Bounds on the lowest ²E and ⁴E levels of HeH₃²⁺ (right-angled pyramid, R = 1.5 bohr)

Three electrons move in the continuum around fixed nuclei: H(1), H(2) and H(3) are each a distance R from He, in three perpendicular directions, where R = 1.5. In atomic units Ĥ = h₁ + h₂ + h₃ + 1/r₁₂ + 1/r₁₃ + 1/r₂₃, with h = −∇²/2 − 2/r_He − 1/r_H(1) − 1/r_H(2) − 1/r_H(3). Energies omit the nuclear repulsion, 3·2/1.5 + 3·1/2.121 ≈ 5.414. The point group is C3v, with He at (0, 0, −0.52), H(1) at (1.22, 0, 0.35), H(2) at (−0.61, 1.06, 0.35) and H(3) at (−0.61, −1.06, 0.35). In each of the sectors ²E (transforming like x) and ⁴E, the levels are E₀ ≤ E₁ ≤ …, with each multiplet counted once. Enclose E₀.

Bounds are rounded outwards (lower ones and ρ down, upper ones up). Percentage gaps come from the printed numbers.

The simplest bound unites the centres. With the hydrogen-like g_A = −∇²/2 − 5/r_A, h = (2/5)g_He + (1/5)g_H(1) + (1/5)g_H(2) + (1/5)g_H(3), so dropping the repulsion and filling each g's shells gives at least −28.125 for doublets (1s² 2s) and −18.75 for quartets (1s 2s 2p). The states of h below −0.63 are counted by the eigenvalues above 1 of its Birman–Schwinger kernel. Expanding that in 2024 Sturmians, with a bound on the rest, shows that eigenvalue number 30 is at most 0.954, so there are only 29: 10×a₁ + 9×e + a₂. Gaussian orbitals |i⟩ approximate those, and 3×a₁ + 2×e more allow for correlation. Bounds on their residuals prove h ≥ Σ eᵢ|i⟩⟨i| − 0.63(1 − P), where P projects on all 36. These are the main ones used below, with their radius about the centre of charge, their mean inverse distance from each kind of centre (which shows where they sit) and their e:

orbital | √⟨r²⟩ | ⟨1/r_He⟩ | ⟨1/r_H(1)⟩ | e
1a₁ | 0.930 | 1.95 | 0.71 | −4.053
2a₁ | 1.52 | 0.96 | 0.73 | −2.409
1e | 1.59 | 0.72 | 0.77 | −2.366
3a₁ | 2.24 | 0.71 | 0.48 | −1.712
2e | 2.3 | 0.53 | 0.54 | −1.399
3e | 2.5 | 0.49 | 0.46 | −1.281
4e | 3.4 | 0.39 | 0.38 | −1.121
1a₂ | 3.7 | 0.31 | 0.33 | −0.796

Without repulsion a configuration has its bare energy, the sum of its e. Bazley's projection restores part of the repulsion: by Cauchy–Schwarz, 1/r₁₂ is at least the operator that is (Q r₁₂ Q)⁻¹ on a set Q of orbital pairs and 0 elsewhere. One use of it is to split Ĥ into pairs, as half the sum of hᵢ + hⱼ + 2/rᵢⱼ. Each term is then above −5.330 (³A₁) as a triplet and −6.191 (¹A₁) as a singlet. That gives (3/4)(−5.330 − 6.191) ≥ −8.641 for doublets, which have on average 3/2 pairs of each kind, and (3/2)(−5.330) ≥ −7.995 for quartets, whose three pairs are all triplets. With the three projected repulsions kept together, a state with an electron outside P is only known to lie above the other two electrons' bound plus that electron's −0.63. That is a ceiling on the bounds, at −7.073 − 0.63 = −7.703 for doublets and −5.875 − 0.63 = −6.505 for quartets. With all pairs in Q, the sectors with the lowest bounds are:

sector | lowest configuration | bare | configurations | E₀ ≥
²E | (1a₁)² 1e | −4.053 − 4.053 − 2.366 = −10.472 | 5181 | −8.285
²A₁ | (1a₁)² 2a₁ | −4.053 − 4.053 − 2.409 = −10.515 | 2875 | −8.274
²A₂ | (1a₁)² 1a₂ | −4.053 − 4.053 − 0.796 = −8.902 | 2303 | ceiling
⁴E | 1a₁ 2a₁ 1e | −4.053 − 2.409 − 2.366 = −8.828 | 2376 | −7.206
⁴A₂ | 1a₁ (1e)² | −4.053 − 2.366 − 2.366 = −8.785 | 1156 | −7.175
⁴A₁ | 1a₁ 2a₁ 3a₁ | −4.053 − 2.409 − 1.712 = −8.174 | 1232 | −6.719

The next bare energies in ²E are (1a₁)² 2e at −9.505, (1a₁)² 3e at −9.387 and (1a₁)² 4e at −9.227. The next bare energies in ⁴E are 1a₁ 1e 3a₁ at −8.131, 1a₁ 2a₁ 2e at −7.861 and 1a₁ 1e 2e at −7.818. With Q limited to pairs of the lowest orbitals (71 s in all), the ceiling and the first two levels' bounds are:

orbitals | ²E ceiling | E₀ ≥ | E₁ ≥ | ⁴E ceiling | E₀ ≥ | E₁ ≥
2 | −7.798 | −9.535 | −8.786 | −7.050 | −8.286 | −8.133
4 | −7.788 | −8.558 | −8.440 | −6.549 | −7.592 | −7.319
5 | −7.767 | −8.537 | −8.419 | −6.543 | −7.313 | −7.280
8 | −7.766 | −8.418 | −8.375 | −6.537 | −7.270 | −7.189
13 | −7.758 | −8.356 | −7.919 | −6.528 | −7.248 | −6.784
18 | −7.753 | −8.349 | −7.899 | −6.527 | −7.245 | −6.715
29 | −7.749 | −8.341 | ceiling | −6.523 | −7.236 | −6.709
32 | −7.732 | −8.320 | ceiling | −6.519 | −7.229 | −6.699
36 | −7.703 | −8.285 | ceiling | −6.505 | −7.206 | −6.690

For a normalized ψ of K symmetrized correlated Gaussians, λ = ⟨Ĥ⟩ is an upper bound and r = (Ĥ − λ)ψ is the residual. If λ < ρ ≤ E₁, then (Ĥ − E₀)(Ĥ − ρ) ≥ 0, which gives Temple's E₀ ≥ λ − ‖r‖²/(ρ − λ). Even with half its kinetic energy, h is certified to stay above −6.4. So with T the electrons' kinetic energy and any s > 0, Ĥ + c ≥ (T + s)/2 for c = 19.2 + s/2. Dividing the product by Ĥ + c discounts the residual's short wavelengths, and gives the weighted bound E₀ ≥ λ − μ(ρ + c)/(ρ − λ) for a certified μ ≥ 2⟨r|(T + s)⁻¹|r⟩. Both norms are rounded up far enough to cover the rounding of λ.

²E has ρ = −7.703, s = 5 and c = 21.7:

K | λ | ‖r‖² | μ | Temple's bound | weighted bound | seconds
1 | −7.740 | 7.70 | 0.543 | −215.9 | −213.156 | 0.2
2 | −7.989 | 7.06 | 0.241 | −32.7 | −19.784 | 0.5
4 | −8.095 | 5.09 | 0.126 | −21.1 | −12.595 | 1.1
8 | −8.146 | 3.75 | 0.0648 | −16.62 | −10.194 | 2.4
16 | −8.173 | 2.66 | 0.0277 | −13.84 | −8.998 | 6.7
32 | −8.186 | 1.63 | 0.00977 | −11.57 | −8.470 | 21
64 | −8.1907 | 0.840 | 0.00297 | −9.92 | −8.2760 | 84

In the last row ρ − λ = 0.4877, so the weighted bound subtracts 0.00297·13.997/0.4877 ≤ 0.0853.

⁴E has ρ = −6.69, s = 5 and c = 21.7:

K | λ | ‖r‖² | μ | Temple's bound | weighted bound | seconds
1 | −6.673 | 6.72 | 0.508 | no bound | no bound | 0.1
2 | −6.919 | 6.41 | 0.251 | −35.0 | −23.372 | 0.3
4 | −7.047 | 4.85 | 0.121 | −20.7 | −12.135 | 0.7
8 | −7.121 | 3.70 | 0.0633 | −15.71 | −9.326 | 1.7
16 | −7.151 | 2.75 | 0.0309 | −13.12 | −8.158 | 6.6
32 | −7.166 | 1.66 | 0.0106 | −10.66 | −7.501 | 22
64 | −7.170 | 1.09 | 0.00377 | −9.45 | −7.288 | 80

In the last row ρ − λ = 0.480, so the weighted bound subtracts 0.00377·15.01/0.480 ≤ 0.118.

Here are the lower bounds together. In brackets is each one's gap to the best upper bound, relative to the ionization energy (the ion's ground energy, from a separate trial function, less this level's upper bound: −7.007 + 8.190 = 1.183 for ²E) and the mean electron repulsion (1.537 for ⁴E).

method | ²E | ⁴E
united centres | −28.125 (1685%) | −18.75 (753%)
bare | −10.472 (193%) | −8.828 (108%)
pairs | −8.641 (38%) | −7.995 (54%)
Bazley, 36 orbitals | −8.285 (8.0%) | −7.206 (2.3%)
Temple | −9.92 (146%) | −9.45 (148%)
weighted | −8.2760 (7.2%) | −7.288 (7.7%)
E₀ ∈ | [−8.2760, −8.1907] | [−7.206, −7.170]

⁴E − ²E is in [0.9847, 1.1060], and the first row whose bound on ⁴E proves that order is "pairs". Adding at least 5.414 for the centres puts ²E above −2.862, at least 0.485 above separated ground-state He + H + H⁺ + H⁺ (at most −(2 − 5/16)² − 1/2 ≤ −3.347, by a screened 1s² trial function). Adding at least 5.414 for the centres puts ⁴E above −1.792, at least 1.208 above separated ground-state He⁺ + H + H + H⁺ (−2 − 1/2 − 1/2 = −3). With only ²A₁ ≥ −8.274 from Bazley's projection, this does not prove ²E to be the lowest doublet. With only ⁴A₂ ≥ −7.175 from Bazley's projection, this does not prove ⁴E to be the lowest quartet. The last trial functions have these means, which are not bounds (Σ runs over the electrons or their pairs, and equivalent centres are averaged):

state | kinetic energy | r₁₂ | Σ1/rᵢⱼ | Σ1/r_He | Σ1/r_H(1)
²E | 3.953 | 1.92 | 2.019 | 3.886 | 2.130
⁴E | 4.277 | 2.27 | 1.537 | 3.351 | 2.094